Proving Temple's hypothesis for ¹A′, ³A′ and ³A″ in LiHeH⁴⁺ (isosceles triangle with apex angle 120°, R = 0.8 bohr)

Two electrons move in the continuum around fixed nuclei: He and H are each a distance R from Li, at an angle of 120°, where R = 0.8. In atomic units Ĥ = h₁ + h₂ + 1/r₁₂, with h = −∇²/2 − 2/r_He − 3/r_Li − 1/r_H. Energies omit the nuclear repulsion, 3/0.8 + 6/0.8 + 2/1.386 ≈ 12.693. The point group is Cs, with He at (0.61, 0, 0), Li at (−0.17, −0.15, 0) and H at (−0.70, 0.45, 0). In each of the sectors ¹A′ (totally symmetric), ³A′ and ³A″ (transforming like z), the levels are E₀ ≤ E₁ ≤ …, with each multiplet counted once. How much repulsion must a bound on E₁ keep for Temple's inequality to bound E₀?

Bounds are rounded outwards (lower ones and ρ down, upper ones up). Gaps and widths come from the printed numbers, and the gaps are rounded up.

For a normalized ψ of K symmetrized correlated Gaussians, λ = ⟨Ĥ⟩ is an upper bound and r = (Ĥ − λ)ψ is the residual. If λ < ρ ≤ E₁, then (Ĥ − E₀)(Ĥ − ρ) ≥ 0, which gives Temple's E₀ ≥ λ − ‖r‖²/(ρ − λ). Even with half its kinetic energy, h is certified to stay above −13.2. So with T the electrons' kinetic energy and any s > 0, Ĥ + c ≥ (T + s)/2 for c = 26.4 + s/2. Dividing the product by Ĥ + c discounts the residual's short wavelengths, and gives the weighted bound E₀ ≥ λ − μ(ρ + c)/(ρ − λ) for a certified μ ≥ 2⟨r|(T + s)⁻¹|r⟩. Both norms are rounded up far enough to cover the rounding of λ.

The states of h below −1.42 are counted by the eigenvalues above 1 of its Birman–Schwinger kernel. Expanding that in 1518 Sturmians, with a bound on the rest, shows that eigenvalue number 15 is at most 0.925, so there are only 14: 10×a′ + 4×a″. Gaussian orbitals |i⟩ approximate those, and 8×a′ + 3×a″ more, marked °, allow for correlation. Bounds on their residuals prove h ≥ Σ eᵢ|i⟩⟨i| − 1.42(1 − P), where P projects on all 25. These are the main ones used below, with their radius about the centre of charge, their mean inverse distance from each kind of centre (which shows where they sit) and their e:

orbital | √⟨r²⟩ | ⟨1/r_He⟩ | ⟨1/r_Li⟩ | ⟨1/r_H⟩ | e
1a′ | 0.568 | 1.50 | 2.95 | 1.20 | −8.370
2a′ | 0.928 | 2.08 | 1.41 | 0.98 | −4.938
3a′ | 1.13 | 0.91 | 1.22 | 1.34 | −3.817
1a″ | 1.19 | 0.94 | 1.08 | 0.83 | −3.487
4a′ | 1.5 | 0.75 | 1.05 | 0.77 | −3.056
5a′ | 1.8 | 0.82 | 0.70 | 0.79 | −2.219
7a′ | 2.2 | 0.72 | 0.62 | 0.51 | −2.006
2a″ | 1.9 | 0.67 | 0.65 | 0.64 | −1.996
3a″ | 2.0 | 0.57 | 0.60 | 0.56 | −1.861
9a′ | 2.5 | 0.48 | 0.57 | 0.58 | −1.773
4a″ | 2.6 | 0.49 | 0.54 | 0.46 | −1.696
5a″° | 1.6 | 1.12 | 1.05 | 0.91 | −0.675
13a′° | 1.7 | 1.46 | 1.23 | 0.75 | −0.639
14a′° | 1.7 | 1.52 | 1.10 | 0.94 | −0.568
6a″° | 1.6 | 0.95 | 1.06 | 0.81 | −0.555
15a′° | 1.7 | 1.02 | 1.00 | 1.02 | −0.526

Without repulsion a configuration has its bare energy, the sum of its e. A state with an electron outside P is only known to lie above −8.370 − 1.42 = −9.790, a ceiling on every bound from these orbitals. Bazley's projection restores part of the repulsion: by Cauchy–Schwarz, 1/r₁₂ is at least the operator that is (Q r₁₂ Q)⁻¹ on a set Q of configurations and 0 elsewhere, so that replacement lowers every level. A bound is set either by an eigenvalue of the matrix inside Q or by something left outside. Q starts from the lowest two configurations. Each later step adds the lowest one outside if that holds the bound down, and otherwise the one that gains most at that step. The first few give a certificate: with their bare energies D on a diagonal and a rounded matrix M ≥ Q r₁₂ Q, completing squares in D + M⁻¹ − x leaves as many negative ones as there are eigenvalues below x. That is done with the exact M⁻¹ and shown rounded, without terms under 0.0005, and rounding M and x can leave it a little below the table's row for the same configurations. The conclusions use each table's last row, and not these short certificates. Each table also shows how far below λ the two bounds on E₀ fall with that ρ, rounded up.

¹A′ has 18·19/2 (a′⊗a′) + 7·8/2 (a″⊗a″) = 199 configurations. With K = 256 (54 s), λ = −14.9757317, ‖r‖² = 0.372, s = 5, c = 28.9 and μ = 7.80×10⁻⁶.

added to Q | its bare energy | ρ set by | ρ | ρ − λ | Temple gap | weighted gap
nothing |  | 1a′ 2a′ | −13.308 | 1.6677317 | 0.224 | 0.0000730
(1a′)² | −8.370 − 8.370 = −16.740 | 1a′ 2a′ | −13.308 | 1.6677317 | 0.224 | 0.0000730
1a′ 2a′ | −8.370 − 4.938 = −13.308 | 1a′ 3a′ | −12.187 | 2.7887317 | 0.134 | 0.0000468
1a′ 3a′ | −8.370 − 3.817 = −12.187 | Q's matrix | −12.171 | 2.8047317 | 0.133 | 0.0000466
1a′ 7a′ | −8.370 − 2.006 = −10.376 | Q's matrix | −12.142 | 2.8337317 | 0.132 | 0.0000462
1a′ 13a′° | −8.370 − 0.639 = −9.009 | Q's matrix | −12.120 | 2.8557317 | 0.131 | 0.0000459
1a′ 14a′° | −8.370 − 0.568 = −8.938 | Q's matrix | −12.102 | 2.8737317 | 0.130 | 0.0000456
all 199 |  | Q's matrix | −11.987 | 2.9887317 | 0.125 | 0.0000442

Dropping the repulsion already gives ρ > λ. For the first three, with x = −12.174:

rows of M | rows of M⁻¹, to four decimals | diagonal of D + M⁻¹ − x
0.712  −0.084  −0.100 | 1.4390  0.1365  0.1310 | −3.1270
−0.084  0.895  −0.010 | 0.1365  1.1304  0.0225 | −0.0036
−0.100  −0.010  1.109 | 0.1310  0.0225  0.9137 | 0.9007

The quadratic form is about −3.127(v₁ − 0.044v₂ − 0.042v₃)² + 0.906(v₃ + 0.031v₂)² + 0.0015v₂². Outside Q nothing is below 1a′ 4a′ at −11.426, so E₁ ≥ −12.174, against the table's −12.171.

³A′ has 18·17/2 (a′⊗a′) + 7·6/2 (a″⊗a″) = 174 configurations. With K = 256 (53 s), λ = −12.314029, ‖r‖² = 0.452, s = 5, c = 28.9 and μ = 2.20×10⁻⁵.

added to Q | its bare energy | ρ set by | ρ | ρ − λ | Temple gap | weighted gap
nothing |  | 1a′ 3a′ | −12.187 | 0.127029 | 3.56 | 0.002895
1a′ 2a′ | −8.370 − 4.938 = −13.308 | 1a′ 3a′ | −12.187 | 0.127029 | 3.56 | 0.002895
1a′ 3a′ | −8.370 − 3.817 = −12.187 | 1a′ 4a′ | −11.426 | 0.888029 | 0.509 | 0.000433
1a′ 4a′ | −8.370 − 3.056 = −11.426 | Q's matrix | −11.386 | 0.928029 | 0.488 | 0.000416
1a′ 9a′ | −8.370 − 1.773 = −10.143 | Q's matrix | −11.370 | 0.944029 | 0.479 | 0.000409
3a′ 4a′ | −3.817 − 3.056 = −6.873 | Q's matrix | −11.361 | 0.953029 | 0.475 | 0.000405
1a′ 15a′° | −8.370 − 0.526 = −8.896 | Q's matrix | −11.354 | 0.960029 | 0.471 | 0.000403
all 174 |  | Q's matrix | −11.298 | 1.016029 | 0.445 | 0.000382

Dropping the repulsion already gives ρ > λ. For the first three, with x = −11.387:

rows of M | rows of M⁻¹, to four decimals | diagonal of D + M⁻¹ − x
1.138  −0.011  −0.011 | 0.8789  0.0080  0.0067 | −1.0421
−0.011  1.249  −0.052 | 0.0080  0.8019  0.0278 | 0.0019
−0.011  −0.052  1.503 | 0.0067  0.0278  0.6663 | 0.6273

The quadratic form is about −1.042(v₁ − 0.008v₂ − 0.006v₃)² + 0.627(v₃ + 0.044v₂)² + 0.0007v₂². Outside Q nothing is below 1a′ 5a′ at −10.589, so E₁ ≥ −11.387, against the table's −11.386.

³A″ has 18·7 (a′⊗a″) = 126 configurations. With K = 256 (73 s), λ = −10.970814, ‖r‖² = 0.301, s = 5, c = 28.9 and μ = 3.03×10⁻⁵.

added to Q | its bare energy | ρ set by | ρ | ρ − λ | Temple gap | weighted gap
nothing |  | 1a′ 2a″ | −10.366 | 0.604814 | 0.498 | 0.000929
1a′ 1a″ | −8.370 − 3.487 = −11.857 | 1a′ 2a″ | −10.366 | 0.604814 | 0.498 | 0.000929
1a′ 2a″ | −8.370 − 1.996 = −10.366 | 1a′ 3a″ | −10.231 | 0.739814 | 0.407 | 0.000765
1a′ 3a″ | −8.370 − 1.861 = −10.231 | 1a′ 4a″ | −10.066 | 0.904814 | 0.333 | 0.000631
1a′ 4a″ | −8.370 − 1.696 = −10.066 | Q's matrix | −9.827 | 1.143814 | 0.264 | 0.000506
1a′ 5a″° | −8.370 − 0.675 = −9.045 | Q's matrix | −9.798 | 1.172814 | 0.257 | 0.000494
1a′ 6a″° | −8.370 − 0.555 = −8.925 | Q's matrix | −9.797 | 1.173814 | 0.257 | 0.000494
all 126 |  | ceiling | −9.790 | 1.180814 | 0.255 | 0.000491

Dropping the repulsion already gives ρ > λ. For the first three, with x = −9.828:

rows of M | rows of M⁻¹, to four decimals | diagonal of D + M⁻¹ − x
1.275  −0.019  −0.064 | 0.7857  0.0081  0.0253 | −1.2433
−0.019  1.854  −0.004 | 0.0081  0.5395  0.0013 | 0.0015
−0.064  −0.004  1.990 | 0.0253  0.0013  0.5033 | 0.1003

The quadratic form is about −1.243(v₁ − 0.007v₂ − 0.020v₃)² + 0.101(v₃ + 0.015v₂)² + 0.0015v₂². Outside Q nothing is below 1a′ 4a″ at −10.066, so E₁ ≥ −10.066.

Below, E₀ is enclosed by λ and the smallest gap. Separate Ritz calculations bound E₁ from above. The width of E₀'s enclosure is given relative to the ionization energy (the ion's ground energy, from a separate trial function, less this level's upper bound: −8.368 + 14.975 = 6.607 for ¹A′, −8.368 + 12.314 = 3.946 for ³A′, −8.368 + 10.970 = 2.602 for ³A″).

sector | leading configurations of E₀ → E₁ (uncertified) | E₀ | width | E₁ | E₁ − E₀
¹A′ | (1a′)² (98%) → 1a′ 2a′ (96%) | [−14.9757759, −14.9757317] | 0.00067% | [−11.987, −11.894] | [2.988, 3.082]
³A′ | 1a′ 2a′ (99%) → 1a′ 3a′ (98%) | [−12.314411, −12.314029] | 0.0097% | [−11.298, −11.280] | [1.016, 1.035]
³A″ | 1a′ 1a″ (98%) → not identified | [−10.971305, −10.970814] | 0.019% | [−9.79, −9.746] | [1.180, 1.226]

The second Ritz value of ψ's Gaussians, −11.209 in ³A′ and −9.734 in ³A″, is above E₁ and would be a false ρ. The lowest triplet is ³A′, as the same methods give ³A″ ≥ −10.971305.